Grand potential of free fermions on the Cairo pentagonal lattice at T = 1/2

The infinite Cairo pentagonal lattice has sites A to F in each cell (r₁,r₂). The bonds are A–B, A–C, A–E(0,−1), B–C(1,0), B–D, B–F(0,−1), C–E, D–E, D–F, E–F(−1,0) and their translates, where a bare letter means cell 0. Spinless fermions hop with the one-particle matrix h, whose elements are −1 on every bond, with site energies −1 measured from the chemical potential. With Boltzmann's constant 1, bound W = −1/2 − T ln 2 − Ω, where Ω is the grand potential per site.

Bounds are rounded outwards (lower ones down, upper ones up), and the gaps between them come from the printed numbers.

Over h's eigenvalues ε, Ω = ⟨ε⟩/2 − T⟨ln 2cosh(ε/2T)⟩. So W is the mean of g(x) = (1/2) ln cosh(√x) over the spectrum of x = h². As a sum of T ln(1 + x/ν²) over Matsubara frequencies ν, g has derivatives of alternating sign. The absolute entries of h map the site weights (4, 5, 4, 4, 5, 4) to (18, 21, 18, 18, 21, 18), at most 9/2 times as much, so x ≤ 81/4.

Summing the squares in a row of hᵏ gives the diagonal of h²ᵏ.
At A, C, D and F, h²: 4×1² = 4; h⁴: 4² + 3×2² + 8×1² = 36; h⁶: 10² + 2×9² + 8² + 6×4² + 2×3² + 12×1² = 452; h⁸: 36² + 2×30² + 26² + 6×18² + 2×14² + 6×6² + 6×5² + 3×2² + 12×1² = 6498.
At B and E, h²: 5×1² = 5; h⁴: 5² + 4×2² + 8×1² = 49; h⁶: 13² + 4×9² + 8×4² + 12×1² = 633; h⁸: 49² + 4×30² + 4×19² + 4×18² + 8×6² + 4×5² + 4×2² + 12×1² = 9157.

For k = 0, 1, …, the moments mₖ = ⟨xᵏ⟩ begin 1, 13/3, 121/3, 1537/3, 22153/3, 340493/3, 5445265/3, 89491877/3. The means of (81/4 − x)xᵏ begin 191/12, 569/12, 3653/12, 35885/12, 432421/12, 5798873/12.

A Gauss, Radau or Lobatto rule replaces the spectrum by a few weighted nodes with the same moments up to order K, fixing none, one or both ends of x's range as nodes. The others are the roots of a polynomial that is orthogonal under the weight which vanishes at those ends. The rule integrates a Hermite interpolant of g, whose remainder has one sign, so rules with a node at 0 give lower bounds and the others upper bounds.
K = 1: Lobatto gives (191/243) g(0) + (52/243) g(81/4), so W ≥ 0.407.
   Gauss gives g(13/3), so W ≤ 0.702.
K = 2: Radau gives (194/363) g(0) + (169/363) g(121/13), so W ≥ 0.549.
   Radau gives 0.9216 g(569/191) + 0.07841 g(81/4) ≈ 0.4903 + 0.1493, so W ≤ 0.640.
K = 3: Lobatto gives 0.4213 g(0) + 0.5340 g(3653/569) + 0.04468 g(81/4) ≈ 0 + 0.493 + 0.085, so W ≥ 0.578.
   Gauss, from the roots of 97x² − 1519x + 2670, gives 0.8008 g(2.018) + 0.1992 g(13.64) ≈ 0.314 + 0.299, so W ≤ 0.613.
K = 4: Radau, from the roots of 445x² − 8501x + 26512, gives 0.2875 g(0) + 0.5759 g(3.925) + 0.1366 g(15.18) ≈ 0 + 0.376 + 0.219, so W ≥ 0.595.
   Radau, from the roots of 62327x² − 795913x + 1179026, gives 0.7420 g(1.710) + 0.2350 g(11.06) + 0.02297 g(81/4) ≈ 0.2542 + 0.3095 + 0.0437, so W ≤ 0.608.
K = 5: Lobatto, from the roots of 1768539x² − 28739911x + 72975172, gives 0.2281 g(0) + 0.59105 g(3.1496) + 0.1664 g(13.10) + 0.01442 g(81/4) ≈ 0 + 0.3280 + 0.2435 + 0.0274, so W ≥ 0.5989.
   Gauss, from the roots of 34302x³ − 870301x² + 5410753x − 5918514, gives 0.65352 g(1.3859) + 0.2560 g(7.596) + 0.09049 g(16.39) ≈ 0.18782 + 0.26457 + 0.15182, so W ≤ 0.6043.

Gaps are relative to the last row's midpoint, W ≈ 0.602, and some odd K are skipped.
K | W ≥ | W ≤ | gap/W
6 | 0.6011 | 0.6034 | 0.38%
7 | 0.60170 | 0.60265 | 0.16%
8 | 0.60201 | 0.60244 | 0.071%
10 | 0.602156 | 0.602240 | 0.014%
12 | 0.602186 | 0.602204 | 0.0030%
14 | 0.6021930 | 0.6021968 | 0.00063%
16 | 0.60219449 | 0.60219529 | 0.00013%
17 | 0.60219465 | 0.60219503 | 6.3×10⁻⁵%
These rules and 20 exact moments took 0.3 s. The high-temperature series begins 13/12 − 121/72 + 1537/270 − 376601/15120 ≈ −19.81, with growing terms. Over a range of T, K = 8 gives:
T | W ≥ | W ≤
2 | 0.248968 | 0.248969
1 | 0.420259 | 0.420262
1/2 | 0.60201 | 0.60244
1/4 | 0.7376 | 0.7428
1/8 | 0.813 | 0.827

The derivatives of ½√x tanh(√x/2T) and of √x alternate too. At K = 17, the first gives the energy −1.3423516 ≤ ⟨H − μN⟩ ≤ −1.3423469 per site, hence for the entropy s = (⟨H − μN⟩ − Ω)/T, 0.212833 ≤ s ≤ 0.212844. The second gives −1.4075 ≤ Ω ≤ −1.4021 at T = 0.